Bounds on the spin states of a dimer of edge-sharing t₂g ions with seven electrons

The cluster has six orbitals and seven electrons, with model parameters in eV:
- ion A: orbitals xz, yz and xy at ε = 0, with xz and yz raised by 0.5; U = 2.5, J = 0.5
- ion B: orbitals xz, yz and xy at ε = −1, with xz and yz raised by 0.5; U = 2.5, J = 0.5
Each atom has Σ εᵢnᵢ + U Σ nᵢ↑nᵢ↓, plus Kanamori's (U − 5J/2)nᵢnⱼ − 2J Sᵢ·Sⱼ + J(c†ᵢ↑c†ᵢ↓cⱼ↓cⱼ↑ + h.c.) for each pair of its orbitals. The hopping −t Σσ (c†ᵢσ cⱼσ + h.c.) has t = 0.4 for A(xy)–B(xy); t = −0.2 for A(xz)–B(yz) and A(yz)–B(xz).

E(S) is this finite model's lowest energy with total spin S, measured from 9.5 eV, the rounded minimum without hopping. Which spin is lowest, and how much of the Hilbert space does a proof need?

Bounds are rounded outwards (lower ones down, upper ones up, after a tiny safety margin that can shift even round values). Unless stated otherwise, differences and percentages come from the printed numbers.

Write n(s) for an atom with n electrons and spin s. The atomic multiplets used below are
- A: 2(1) at 1.5; 3(3/2) at 4; 3(1/2) at 5.293, 5.5 and 6.707; 4(1) at 9.5 and 10; 4(0) at 10.5; 5(1/2) at 16.5
- B: 2(1) at −0.5; 3(3/2) at 1; 3(1/2) at 2.293, 2.5 and 3.707; 4(1) at 5.5 and 6; 4(0) at 6.5 and 7; 5(1/2) at 11.5

Sort the states of spin S into classes by the multiplet on each atom. If a state's parts have lengths xₖ, then ⟨H⟩ ≥ Σ fₖxₖ² − 2Σ τₖₗxₖxₗ, where fₖ is class k's atomic energy and τₖₗ, for l < k, is the norm of the hopping between two classes. So this comparison matrix's lowest eigenvalue bounds E(S) from below. H also conserves the parity of the electron count in each of {A(xz), B(yz)}, {A(yz), B(xz)} and {A(xy), B(xy)}, so each parity sector can have its own matrix, and E(S) is at least the least of their bounds. Numerically a lowest state lies in (even, even, odd) for S = 1/2, 3/2 and 5/2. There the matrix has 36 classes for S = 1/2, 12 classes for S = 3/2 and two classes for S = 5/2, of which the table lists the main ones.

class | A B | f | τ to earlier rows, S = 1/2 | τ to earlier rows, S = 3/2 | τ to earlier rows, S = 5/2 | x² at the bound, S = 3/2 | true weight
1 | 3(3/2) 4(1) | 0 | – | – | – | 0.879 | 0.910
2 | 3(3/2) 4(0) | 1 | no such state | – | no such state | 0.006 | <10⁻⁵
3 | 4(1) 3(3/2) | 1 | 0.133 to 1 | 0.267 to 1 | 0.400 to 1 | 0.067 | 0.061
4 | 3(1/2) 4(1) | 1.5 | 0.377 to 3 | 0.298 to 3 | no such state | 0.009 | 0.002
5 | 3(1/2) 4(1) | 1.793 | 0.302 to 3 | 0.239 to 3 | no such state | 0.004 | 0.002
6 | 4(0) 3(3/2) | 2 | no such state | 0.400 to 4, 0.185 to 5 | no such state | 0.0007 | <10⁻⁵
7 | 3(1/2) 4(0) | 2.5 | – | no such state | no such state | – | –
8 | 4(1) 3(1/2) | 2.5 | 0.377 to 1, 0.133 to 4, 0.0924 to 5, 0.400 to 7 | 0.298 to 1, 0.400 to 2, 0.267 to 4, 0.185 to 5 | no such state | 0.018 | 0.011
9 | 3(1/2) 4(0) | 2.793 | 0.277 to 8 | no such state | no such state | – | –
10 | 4(1) 3(1/2) | 2.793 | 0.302 to 1, 0.0924 to 4, 0.0293 to 5, 0.226 to 7, 0.0507 to 9 | 0.239 to 1, 0.185 to 2, 0.185 to 4, 0.0586 to 5 | no such state | 0.008 | 0.007
11 | 3(1/2) 4(1) | 3.207 | 0.125 to 3, 0.0383 to 8, 0.0707 to 10 | 0.0988 to 3, 0.0765 to 6, 0.0765 to 8, 0.141 to 10 | no such state | 0.0005 | 0.0002
12 | 2(1) 5(1/2) | 3.5 | 0.327 to 1, 0.100 to 4, 0.185 to 5, 0.245 to 7, 0.320 to 9, 0.0765 to 11 | 0.258 to 1, 0.200 to 2, 0.200 to 4, 0.370 to 5, 0.153 to 11 | no such state | 0.007 | 0.006
13 | 4(1) 3(1/2) | 4.207 | 0.125 to 1, 0.0383 to 4, 0.0707 to 5, 0.0937 to 7, 0.122 to 9, 0.171 to 11 | 0.0988 to 1, 0.0765 to 2, 0.0765 to 4, 0.141 to 5, 0.341 to 11 | no such state | 0.0008 | 0.0005
14 | 5(1/2) 2(1) | 6.5 | 0.327 to 3, 0.100 to 8, 0.185 to 10, 0.0765 to 13 | 0.258 to 3, 0.200 to 6, 0.200 to 8, 0.370 to 10, 0.153 to 13 | no such state | 0.0004 | 0.0003

With their entries unrounded, the whole matrices' lowest eigenvalues are at least −0.1554, −0.1651 and −0.1404. Next, keep all states below a cut in f. Alone they give an upper bound. Keeping their coupling to the rest, whose own block is replaced by floors from its comparison matrix, gives a lower bound. For S = 3/2 the cuts keep 3, 43, 75 and 84 of 84 states. The last row is a verified diagonalization, and the others took 0.9 s in all.

method | E(1/2) | E(3/2) | E(5/2)
classes by charge alone | ≥ −0.6313 | ≥ −0.4235 | ≥ −0.1404
classes by multiplet | ≥ −0.1567 | ≥ −0.1671 | ≥ −0.1404
classes by multiplet and parity | ≥ −0.1554 | ≥ −0.1651 | ≥ −0.1404
cut at 1 eV | [−0.156, 0.001] | [−0.166, 0.001] | [−0.141, 0.001]
cut at 3 eV | [−0.1552, −0.1044] | [−0.1457, −0.1208] | [−0.1404, −0.1403]
cut at 6 eV | [−0.1423, −0.1399] | [−0.1452, −0.1433] | [−0.1404, −0.1403]
cut at 10 eV | [−0.1420, −0.1419] | [−0.1452, −0.1451] | [−0.1404, −0.1403]
all states | [−0.14195, −0.14194] | [−0.14516, −0.14515] | [−0.14032, −0.14031]

For S = 3/2 the multiplet bound in the sector shown misses the last row's upper end by 0.01995 eV, or 14% of |E(3/2)|, which measures the gain from hopping. Making the true state's couplings between classes all negative accounts for 42% of the unrounded slack; that part is interference around loops of classes. The ground state is a quartet, and the doublet is 3.20 to 3.22 meV higher. Given its upper bound, the rows down to the cut at 6 eV already exclude the other spins shown.

With every hopping scaled, the bound by multiplet and parity and a numerical eigenvector give these brackets.

factor | E(1/2) | E(3/2) | E(5/2) | width/|E(3/2)|
0.25 | [−0.00889, −0.00884] | [−0.00935, −0.00926] | [−0.00991, −0.00990] | 0.97%
0.5 | [−0.03615, −0.03539] | [−0.0382, −0.0369] | [−0.03852, −0.03851] | 3.5%
1.5 | [−0.398, −0.320] | [−0.405, −0.317] | [−0.28103, −0.28102] | 28%
2 | [−0.814, −0.572] | [−0.757, −0.540] | [−0.44340, −0.44339] | 40%